4 fermions (2 up, 2 down) with linear attraction and Coulomb repulsion in 3D

In the 3D continuum (ħ = 1), 4 fermions (2 up, 2 down) have H = Σ pᵢ²/2 + Σ (2/rᵢⱼ + rᵢⱼ), with 6 pairs. Bound the lowest energy E at zero total momentum.

Final and intermediate bounds are rounded outwards (lower ones down, upper ones up), with their coefficients rounded in the safe direction. Gaps come from the printed numbers.

1. Hall and Post's identity. At zero total momentum Σ pᵢ² = Σ (pᵢ − pⱼ)²/4, so H is 1/2 of a sum over pairs of h = −∇² + 4/r + 2r. Total spin at least 0 makes at least 3·4·2/8 = 3 of the 6 pairs triplets on average, and those are odd in r. Odd levels lie higher, so that least number is the worst case.

2. A Coulomb envelope. Positive powers of r are convex in 1/r, so they lie above their tangents, and −∇² − g/r ≥ −g²/(2ℓ + 2)² at angular momentum ℓ.
Touching at r = 1.62, h ≥ −∇² + 6.48 − 1.2488/r ≥ 6.48 − 1.2488²/4 ≥ 6.0901 for even pairs.
Touching at r = 2, h ≥ −∇² + 8 − 4/r ≥ 8 − 4²/16 = 7 for odd pairs.
So E ≥ (3/2)·6.0901 + (3/2)·7 ≥ 19.635.

3. Local energies. If φu > 0 and Q = r(h − ε)(φu)/φ ≥ 0, then h ≥ ε at that angular momentum, by Barta's inequality. The polynomial u is the series solution of Q = 0, cut off and rounded down.
Even pairs are lowest at ℓ = 0.
ε = 6.2, φ = exp(−r): Q = −ru″ − (2 − 2r)u′ + (6 − 7.2r + 2r²)u.
Then u = 1 + 3r gives Q ≥ 16.8r − 19.6r² + 6r³ ≥ 0, as 19.6² ≤ 4·16.8·6.
ε = 6.5, φ = exp(−1.4r): Q = −ru″ − (2 − 2.8r)u′ + (6.8 − 8.46r + 2r²)u.
Then u = 1 + 3.4r + 4.03r² gives Q ≥ 23.20r² − 27.30r³ + 8.06r⁴ ≥ 0, as 27.30² ≤ 4·23.20·8.06.
ε = 6.62, φ = exp(−1.8r): Q = −ru″ − (2 − 3.6r)u′ + (7.6 − 9.86r + 2r²)u.
Then u = 1 + 3.8r + 5.4r² + 3.7r³ gives Q ≥ 0.3r + 0.052r² + 22.4r³ − 25.7r⁴ + 7.4r⁵ ≥ 0, as 25.7² ≤ 4·22.4·7.4.
Odd pairs are lowest at ℓ = 1.
ε = 7.1, φ = r·exp(−1.2r): Q = −ru″ − (4 − 2.4r)u′ + (8.8 − 8.54r + 2r²)u.
Then u = 1 + 2.2r gives Q ≥ 16.1r − 16.8r² + 4.4r³ ≥ 0, as 16.8² ≤ 4·16.1·4.4.
ε = 7.35, φ = r·exp(−2r): Q = −ru″ − (4 − 4r)u′ + (12 − 11.35r + 2r²)u.
Then u = 1 + 3r + 3.66r² + 2.28r³ gives Q ≥ 0.05r + 0.11r² + 19.17r³ − 18.56r⁴ + 4.56r⁵ ≥ 0, as 18.56² ≤ 4·19.17·4.56.
ε = 7.53, φ = r·exp(−3r): Q = −ru″ − (4 − 6r)u′ + (16 − 16.53r + 2r²)u.
Then u = 1 + 4r + 7.14r² + 7.54r³ + 5.22r⁴ + 2.46r⁵ + 0.776r⁶ gives Q ≥ 0.07r + 0.08r² + 0.1758r³ + 0.0438r⁴ + 0.0494r⁵ + 10.12r⁶ − 7.908r⁷ + 1.552r⁸ ≥ 0, as 7.908² ≤ 4·10.12·1.552.
The first polynomials give E ≥ (3/2)·6.2 + (3/2)·7.1 = 19.95, and the last E ≥ (3/2)·6.62 + (3/2)·7.53 = 21.225.

4. A trial state. Fill the unit oscillator's orbitals, labelled by Cartesian quanta: (0,0,0) (1,0,0) for both spins. The pair distribution follows from the form factors ⟨a|e^(ik·r)|b⟩, quoted without e^(−x/2), where x = k²/2. Each mode contributes the Laguerre polynomial Lₙ(y) on the diagonal, and the squared modulus (m!/n!)y^(n−m)[Lₘ^(n−m)(y)]² between m < n quanta, with y half the square of that component of k. The squared form factors between different orbitals average to x/3 for (0,0,0)(1,0,0).
Averaged over directions, the square of the diagonal form factors' sum is 16 − 16x/3 + 0.8x².
Exchange removes the sum of all squared moduli, 2 + x²/5 (each spin).
Halving the rest, Σ⟨e^(ik·rᵢⱼ)⟩ = (6 − 8x/3 + x²/5)e^(−x). By Fourier transformation, xʲe^(−x) adds to ⟨rˢ⟩ the Gaussian's value times (−s/2)(1 − s/2)…(j − 1 − s/2).
In Σ⟨1/rᵢⱼ⟩ the powers of x count as 1, 1/2, 3/4 times √(2/π), which gives (6 − 4/3 + 0.15)·√(2/π) ≤ 3.8432.
In Σ⟨rᵢⱼ⟩ the powers of x count as 1, −1/2, −1/4 times 2√(2/π), which gives (6 + 4/3 − 0.05)·2√(2/π) ≤ 11.623.
No particle can lose a quantum, so the centre of mass is in its ground state, and the relative motion has the oscillator energy 2 + 9/2 = 13/2, half of it kinetic.

5. The upper bound. Stretching that state by t gives ⟨H⟩ ≤ 13/(4t²) + 7.6864/t + 11.623t. At t = 1.08, E ≤ 22.457.

Result: 21.225 ≤ E ≤ 22.457. Relative to the trial state's kinetic energy, (13/4)/1.08² ≈ 2.79, the gaps are 101% (Coulomb envelope), 89.9% (first polynomial) and 44.2% (last polynomial). The pair's numerical solution, which guided each ε, would give 21.755 (uncertified).

Second case. 4 fermions (2 up, 2 down) have H = Σ pᵢ²/2 + Σ (4/rᵢⱼ + rᵢⱼ), with 6 pairs.

1. Hall and Post's identity. At zero total momentum Σ pᵢ² = Σ (pᵢ − pⱼ)²/4, so H is 1/2 of a sum over pairs of h = −∇² + 8/r + 2r. Total spin at least 0 makes at least 3·4·2/8 = 3 of the 6 pairs triplets on average, and those are odd in r.

2. A Coulomb envelope.
Touching at r = 2.11, h ≥ −∇² + 8.44 − 0.9042/r ≥ 8.44 − 0.9042²/4 ≥ 8.2356 for even pairs.
Touching at r = 2.38, h ≥ −∇² + 9.52 − 3.3288/r ≥ 9.52 − 3.3288²/16 ≥ 8.8274 for odd pairs.
So E ≥ (3/2)·8.2356 + (3/2)·8.8274 ≥ 25.594.

3. Local energies.
Even pairs are lowest at ℓ = 0.
ε = 8.3, φ = exp(−r): Q = −ru″ − (2 − 2r)u′ + (10 − 9.3r + 2r²)u.
Then u = 1 + 5r gives Q ≥ 50.7r − 44.5r² + 10r³ ≥ 0, as 44.5² ≤ 4·50.7·10.
ε = 8.6, φ = exp(−1.6r): Q = −ru″ − (2 − 3.2r)u′ + (11.2 − 11.16r + 2r²)u.
Then u = 1 + 5.6r + 11r² + 11r³ gives Q ≥ 3.48r + 1.10r² + 117r³ − 101r⁴ + 22r⁵ ≥ 0, as 101² ≤ 4·117·22.
ε = 8.73, φ = exp(−1.9r): Q = −ru″ − (2 − 3.8r)u′ + (11.8 − 12.34r + 2r²)u.
Then u = 1 + 5.9r + 13r² + 15r³ + 9.9r⁴ gives Q ≥ 1.7r + 1.39r² + 1.38r³ + 108r⁴ − 92.2r⁵ + 19.8r⁶ ≥ 0, as 92.2² ≤ 4·108·19.8.
Odd pairs are lowest at ℓ = 1.
ε = 8.9, φ = r·exp(−r): Q = −ru″ − (4 − 2r)u′ + (12 − 9.9r + 2r²)u.
Then u = 1 + 3r gives Q ≥ 32.1r − 27.7r² + 6r³ ≥ 0, as 27.7² ≤ 4·32.1·6.
ε = 9.17, φ = r·exp(−1.8r): Q = −ru″ − (4 − 3.6r)u′ + (15.2 − 12.41r + 2r²)u.
Then u = 1 + 3.8r + 5.903r² + 4.837r³ gives Q ≥ 0.0032r² + 60.105r³ − 48.222r⁴ + 9.674r⁵ ≥ 0, as 48.222² ≤ 4·60.105·9.674.
ε = 9.34, φ = r·exp(−2.6r): Q = −ru″ − (4 − 5.2r)u′ + (18.4 − 16.1r + 2r²)u.
Then u = 1 + 4.6r + 9.246r² + 10.79r³ + 8.114r⁴ + 4.071r⁵ + 1.327r⁶ gives Q ≥ 0.0048r² + 0.0074r³ + 0.0018r⁴ + 0.039r⁵ + 16.504r⁶ − 13.223r⁷ + 2.654r⁸ ≥ 0, as 13.223² ≤ 4·16.504·2.654.
The first polynomials give E ≥ (3/2)·8.3 + (3/2)·8.9 = 25.8, and the last E ≥ (3/2)·8.73 + (3/2)·9.34 = 27.105.

4. A trial state. As in the last case.

5. The upper bound. Stretching that state by t gives ⟨H⟩ ≤ 13/(4t²) + 15.373/t + 11.623t. At t = 1.32, E ≤ 28.854.

Result: 27.105 ≤ E ≤ 28.854. Relative to the trial state's kinetic energy, (13/4)/1.32² ≈ 1.87, the gaps are 174% (Coulomb envelope), 163% (first polynomial) and 93.5% (last polynomial). The pair's numerical solution would give 27.713 (uncertified).